Sturmian bounds for H₁₀⁹⁺ as a piece of the honeycomb lattice

Nuclei 1–10, each of charge 1, are fixed in the xy plane at (0,4), (2,4), (3,3), (3,5), (5,3), (6,2), (8,0), (8,2), (9,1) and (11,1), with x in units of 0.25 and y in units of 0.25√3. An electron in ℝ³, at distances r₁, …, r₁₀ from them, has H = −½Δ − 1/r₁ − … − 1/r₁₀ in atomic units. We enclose its ground energy E.

Bounds are rounded outwards (lower ones down, upper ones up), and the ratios Mv/v up for E's lower bound and down for its upper one. Gaps and percentages of −E come from the printed bounds.

The point group C₂h makes the sites within {1,10}, {2,9}, {3,8}, {4,7} and {5,6} equivalent. The table gives the distances Rᵢⱼ, the potential of the other charges Zⱼ, and ⟨H⟩ (rounded up) in each nucleus's own 1s orbital. Distances, overlaps and matrices are shown rounded, but used unrounded.
site | to 1,10 | to 2,9 | to 3,8 | to 4,7 | to 5,6 | Σ Zⱼ/Rᵢⱼ | 1s energy
1 | 3.04 | 0.5, 2.60 | 0.866, 2.18 | 0.866, 2.65 | 1.32, 1.73 | 7.19 | −5.61
2 | 0.5, 2.60 | 2.18 | 0.5, 1.73 | 0.5, 2.29 | 0.866, 1.32 | 9.77 | −6.36
3 | 0.866, 2.18 | 0.5, 1.73 | 1.32 | 0.866, 1.80 | 0.5, 0.866 | 9.81 | −6.72
4 | 0.866, 2.65 | 0.5, 2.29 | 0.866, 1.80 | 2.5 | 1, 1.5 | 7.75 | −5.95
5 | 1.32, 1.73 | 0.866, 1.32 | 0.5, 0.866 | 1, 1.5 | 0.5 | 10.1 | −6.94
Site 5 gives E ≤ −6.94, and merging all 10 units of charge gives E ≥ −50.

In the inner product of −½Δ + k²/2, k/rᵢ = Σₙ Pᵢₙ/n, where Pᵢₙ projects on the n² Sturmians of shell n about site i (hydrogen orbitals, all with exponent k). So H ≥ −k²/2 exactly when K = Σ ZᵢPᵢₙ/n is at most k (Birman–Schwinger). Past shell N, replacing 1/n by 1/(N+1) raises K and gives a lower bound on E, while replacing it by 0 gives an upper bound. As Σₙ Pᵢₙ = 1, either leaves a finite matrix.

For N = 1, K ≤ 5 + ½Σ ZᵢPᵢ₁, and that sum's nonzero eigenvalues are those of Mᵢⱼ = S(Rᵢⱼ)Zⱼ, with the overlap S(R) = (1+kR)e^(−kR). For a positive v, the top one lies between the least and greatest (Mv)ᵢ/vᵢ (Collatz–Wielandt). At k = 5.8, S(0.5) = 0.215, S(0.866) = 0.040, S(1) = 0.021, S(1.32) = 0.0040, S(1.5) = 0.0016 and the rest are under 0.0005. Here are M, with its columns summed over equivalent sites, and a v:
M | 1,10 | 2,9 | 3,8 | 4,7 | 5,6 | v | Mv/v
1 | 1.000 | 0.215 | 0.040 | 0.040 | 0.005 | 1 | 1.558
2 | 0.215 | 1.000 | 0.215 | 0.215 | 0.044 | 2 | 1.474
3 | 0.040 | 0.215 | 1.004 | 0.040 | 0.254 | 2 | 1.514
4 | 0.040 | 0.215 | 0.040 | 1.000 | 0.022 | 1 | 1.594
5 | 0.005 | 0.044 | 0.254 | 0.022 | 1.215 | 2 | 1.526
So K ≤ 5 + 1.594/2 ≤ 5.8, and E ≥ −16.82.
For the upper bound, K ≥ Σ ZᵢPᵢ₁. At k = 2.9, S(0.5) = 0.575, S(0.866) = 0.285, S(1) = 0.215, S(1.32) = 0.104, S(1.5) = 0.069, S(1.73) = 0.040, S(1.80) = 0.033, S(2.18) = 0.013, S(2.29) = 0.0099, S(2.5) = 0.0059, S(2.60) = 0.0046, S(2.65) = 0.0040 and S(3.04) = 0.0015. Here are M, with its columns summed over equivalent sites, and a v:
M | 1,10 | 2,9 | 3,8 | 4,7 | 5,6 | v | Mv/v
1 | 1.001 | 0.579 | 0.298 | 0.289 | 0.144 | 5 | 3.099
2 | 0.579 | 1.013 | 0.614 | 0.585 | 0.389 | 8 | 2.991
3 | 0.298 | 0.614 | 1.104 | 0.318 | 0.860 | 9 | 2.983
4 | 0.289 | 0.585 | 0.318 | 1.006 | 0.284 | 6 | 2.976
5 | 0.144 | 0.389 | 0.860 | 0.284 | 1.575 | 10 | 2.901
So K reaches 2.901 ≥ 2.9, and E ≤ −4.205.

More shells, with k tuned, give these bounds in interval arithmetic. Only functions invariant under C₂h are needed, as the ground state is positive.
N | functions | tail 10/(N+1) | lower | upper | gap/(−E) | time
1 | 5 | 5 | −16.7 | −4.3 | 131% | 50 ms
2 | 20 | 10/3 | −11.4 | −6.3 | 54% | 40 ms
3 | 50 | 5/2 | −10.2 | −7.7 | 26% | 40 ms
4 | 100 | 2 | −9.71 | −8.63 | 11% | 50 ms
6 | 280 | 10/7 | −9.52 | −9.31 | 2.2% | 0.1 s
8 | 600 | 10/9 | −9.493 | −9.437 | 0.59% | 0.6 s
12 | 1820 | 10/13 | −9.484 | −9.473 | 0.12% | 6.5 s
From N = 8 to 12 the gap falls like N^−4.0. The upper bound passes site 5's −6.94 by N = 3. An uncertified Ritz calculation in 466 Gaussians gives −9.480.

A cut only misprices the weight beyond it. Here, uncertified, are the N = 12 trial state's weights ⟨Pᵢₙ⟩ in percent, the Gaussians' ⟨1/rᵢ⟩ = −∂E/∂Zᵢ, and the same derivative of the N = 2 lower bound.
site | n=1 | 2 | 3 | 4 | 5 | 6 | n>6 | ⟨1/rᵢ⟩ | at N=2
1 | 2.7 | 10.6 | 19.8 | 21.7 | 18.4 | 12.7 | 14.1 | 0.755 | 1.42
2 | 13.0 | 21.5 | 22.8 | 18.9 | 12.3 | 6.1 | 5.4 | 1.10 | 1.83
3 | 25.8 | 31.6 | 21.7 | 11.9 | 5.4 | 1.8 | 1.8 | 1.46 | 1.93
4 | 5.3 | 16.8 | 25.0 | 22.3 | 15.2 | 7.9 | 7.5 | 0.900 | 1.49
5 | 38.0 | 35.7 | 18.4 | 4.9 | 2.0 | 0.3 | 0.7 | 1.74 | 1.98
So ⟨−½Δ⟩ ≈ −9.480 + 2×0.755 + 2×1.10 + 2×1.46 + 2×0.900 + 2×1.74 ≈ 2.4. Cutting only some sites from 8 shells to 2 drops the lower bound from −9.493 to −10.05 for {1,10} (5.9% of −E), −9.893 for {4,7} (4.2%), −9.812 for {2,9} (3.4%), −9.645 for {3,8} (1.6%) and −9.554 for {5,6} (0.64%).

Taking one nucleus away, with the others fixed, releases its repulsion less the rise in E:
removed | N | new E | repulsion lost | net energy released
1 | 8 | [−8.826, −8.787] | [7.193, 7.194] | [6.496, 6.547]
2 | 8 | [−8.627, −8.575] | [9.768, 9.769] | [8.859, 8.923]
3 | 8 | [−8.359, −8.295] | [9.810, 9.811] | [8.621, 8.697]
4 | 8 | [−8.719, −8.670] | [7.745, 7.746] | [6.931, 6.992]
5 | 8 | [−8.040, −7.968] | [10.065, 10.066] | [8.549, 8.633]
Losing nucleus 2 provably releases most among these.